Moment hierarchy for a compass–Heisenberg-type model on a six-coordinated trigonal net, K = (1, 1), J = 0.5

Spins 1/2 with Pauli matrices σ = (X, Y, Z) sit on an infinite six-coordinated trigonal net. Its 3D cell has three sites (A1 to A3), and A1(1,0,0) is A1 shifted by (1,0,0) cells. Each cell's nine bonds form two symmetry classes:
class 1, K₁ = 1: x-bonds A1–A1(1,0,0), A2–A2(1,0,0), A3–A3(1,0,0) (making chains)
class 2, K₂ = 1: y-bonds A1–A2, A1–A2(1,0,−1), A1–A3(1,−1,0), A1–A3(−1,0,−1), A2–A3, A2–A3(−1,−1,0) (making separate nets)
H = Σ K σᵞᵢσᵞⱼ + J Σ σᵢ·σⱼ counts each bond once, with J = 0.5. Here γ is the bond's own axis. Bound the ground-state energy per site, e.

Bounds and proved ranges are rounded outwards (lower ends down, upper ends up). Gaps and percentages come from the printed numbers.

Let k₁, k₂ be the means of ⟨σᵞσᵞ⟩ over each class and c₁, c₂ those of ⟨σ·σ⟩ over each class. Then e = k₁ + 2k₂ + 0.5 c₁ + c₂. One bond is diagonal in Bell states, with levels −2.5, −0.5, 1.5, 1.5. Term by term, e ≥ −3 × 2.5 = −7.5000.

Any state bounds e from above. These repeat a unit along the given cell vectors, perhaps with commuting or disjoint gates on top, so that interval arithmetic can evaluate them on the infinite lattice.
optimized unit | repeated by | e ≤
twelve unentangled spins | (2,−1,1) (1,1,0) (1,0,−1) | −3 + 10⁻⁶
twelve spins with 36 commuting gates exp(−iθSᶻSᶻ), one a bond, in local axes | (2,−1,1) (1,1,0) (1,0,−1) | −3.2127
one 12-site cluster | (2,−1,1) (1,1,0) (1,0,−1) | −3.1487
one 12-site cluster joined by three 4-site gates | (2,−1,1) (1,1,0) (1,0,−1) | −3.1859

The matrix ⟨P†Q⟩ over any list of operators is positive semidefinite in every state. A ground state averaged over symmetries keeps its energy, so entries can be equated under translations and 12 point operations, and many vanish or coincide by spin symmetries and time reversal. Optimizing over the remaining entries, or moments, is a semidefinite program, whose dual certificate is verified in interval arithmetic. The list is centred on A1, with 1 included, and reach is the sum of an operator's sites' distances from the centre, in bonds. For example, with A1, A1(1,0,0), A2, A1(−1,0,0) as sites 0 to 3, the matrix's real part includes
P \ Q | X₀ | X₁ | X₂ | iZ₀Y₂ | iZ₀Y₃
X₀ | 1 | k₁ | ⟨X₀X₂⟩ | k₂ | ⟨Y₀Y₃⟩
X₁ | k₁ | 1 | ⟨X₁X₂⟩ | 0 | 0
X₂ | ⟨X₀X₂⟩ | ⟨X₁X₂⟩ | 1 | −⟨Z₀Z₂⟩ | 0
iZ₀Y₂ | k₂ | 0 | −⟨Z₀Z₂⟩ | 1 | ⟨Y₂Y₃⟩
iZ₀Y₃ | ⟨Y₀Y₃⟩ | 0 | 0 | ⟨Y₂Y₃⟩ | 1

rung | operators added (how many) | moments | e ≥ | relative gap to −3.2127 | uncertified k₁, k₂, c₁, c₂ | seconds
1 | X, Y, Z to reach 1 (21); H's own bond strings to reach 1 (18) | 24 | −4.0469 | 26% | −0.35, −0.82, −1.48, −1.31 | <0.1
2 | X, Y, Z to reach 3 (243); H's own bond strings to reach 4 (138) | 1173 | −3.8474 | 20% | −0.47, −0.72, −1.08, −1.39 | 2
3 | other Pauli strings on bonds to reach 1 (36) | 1173 | −3.4049 | 6.0% | −0.23, −0.84, −0.73, −1.14 | 2
4 | X, Y, Z to reach 4 (543); other Pauli strings on bonds to reach 4 (276) | 2712 | −3.3775 | 5.1% | −0.20, −0.86, −0.69, −1.12 | 16

Starting from rung 3's −3.4049, each group of operators is either dropped or extended by one shell, and the extensions' gains were used to choose rung 4:
operators | e ≥ if dropped | next reach (how many) | moments | e ≥ if extended
X, Y, Z | −4.0469 | 4 (543) | 1593 | −3.3836
H's own bond strings | −3.4049 | not run | – | –
other Pauli strings on bonds | −3.8474 | 3 (216) | 2052 | −3.3840
Dropping X, Y, Z costs most, 0.642 or 334% of that rung's gap. Of the extensions that were run, that of X, Y, Z gains most, 0.0213 or 11% of that rung's gap.

Rung 4 raises the −7.5000 found by hand to −3.3775, with a separate certificate that isn't printed. So −3.3775 ≤ e ≤ −3.2127, which is 0.2127 to 0.3775 below the unentangled state's −3. Diagonalizing 15 sites with periods (2,0,1) (2,−1,0) (1,1,−1) gives an uncertified −2.9267, which the upper bound rules out for the infinite lattice. Minimizing and maximizing a mean under rung 3 and e ≤ −3.2127 bounds it too.
symmetry-averaged mean | rung 4, uncertified | best trial state | proved range
k₁ | −0.197 | −0.122 | −0.547 to 0.002
k₂ | −0.857 | −0.932 | −0.980 to −0.526
c₁ | −0.690 | −0.184 | not run
c₂ | −1.121 | −1.134 | −1.346 to −0.799

At other values of J, rung 3 and a state with commuting gates, its repeating unit and angles chosen afresh for each row, give these bounds, beside the rung's uncertified means:
J | e ≥ | e ≤ | relative gap | k₁ | k₂ | c₁ | c₂
−0.1 | −1.8903 | −1.8639 | 1.4% | −0.18 | −0.94 | −0.02 | −0.83
0.1 | −2.3023 | −2.2749 | 1.2% | −0.18 | −0.94 | −0.32 | −1.03
0.3 | −2.8225 | −2.7310 | 3.4% | −0.21 | −0.89 | −0.57 | −1.11
0.7 | −4.0213 | −3.7096 | 8.4% | −0.25 | −0.78 | −0.84 | −1.15
0.9 | −4.6601 | −4.2161 | 11% | −0.27 | −0.74 | −0.91 | −1.16
1.3 | −5.9781 | −5.2462 | 14% | −0.31 | −0.66 | −0.99 | −1.18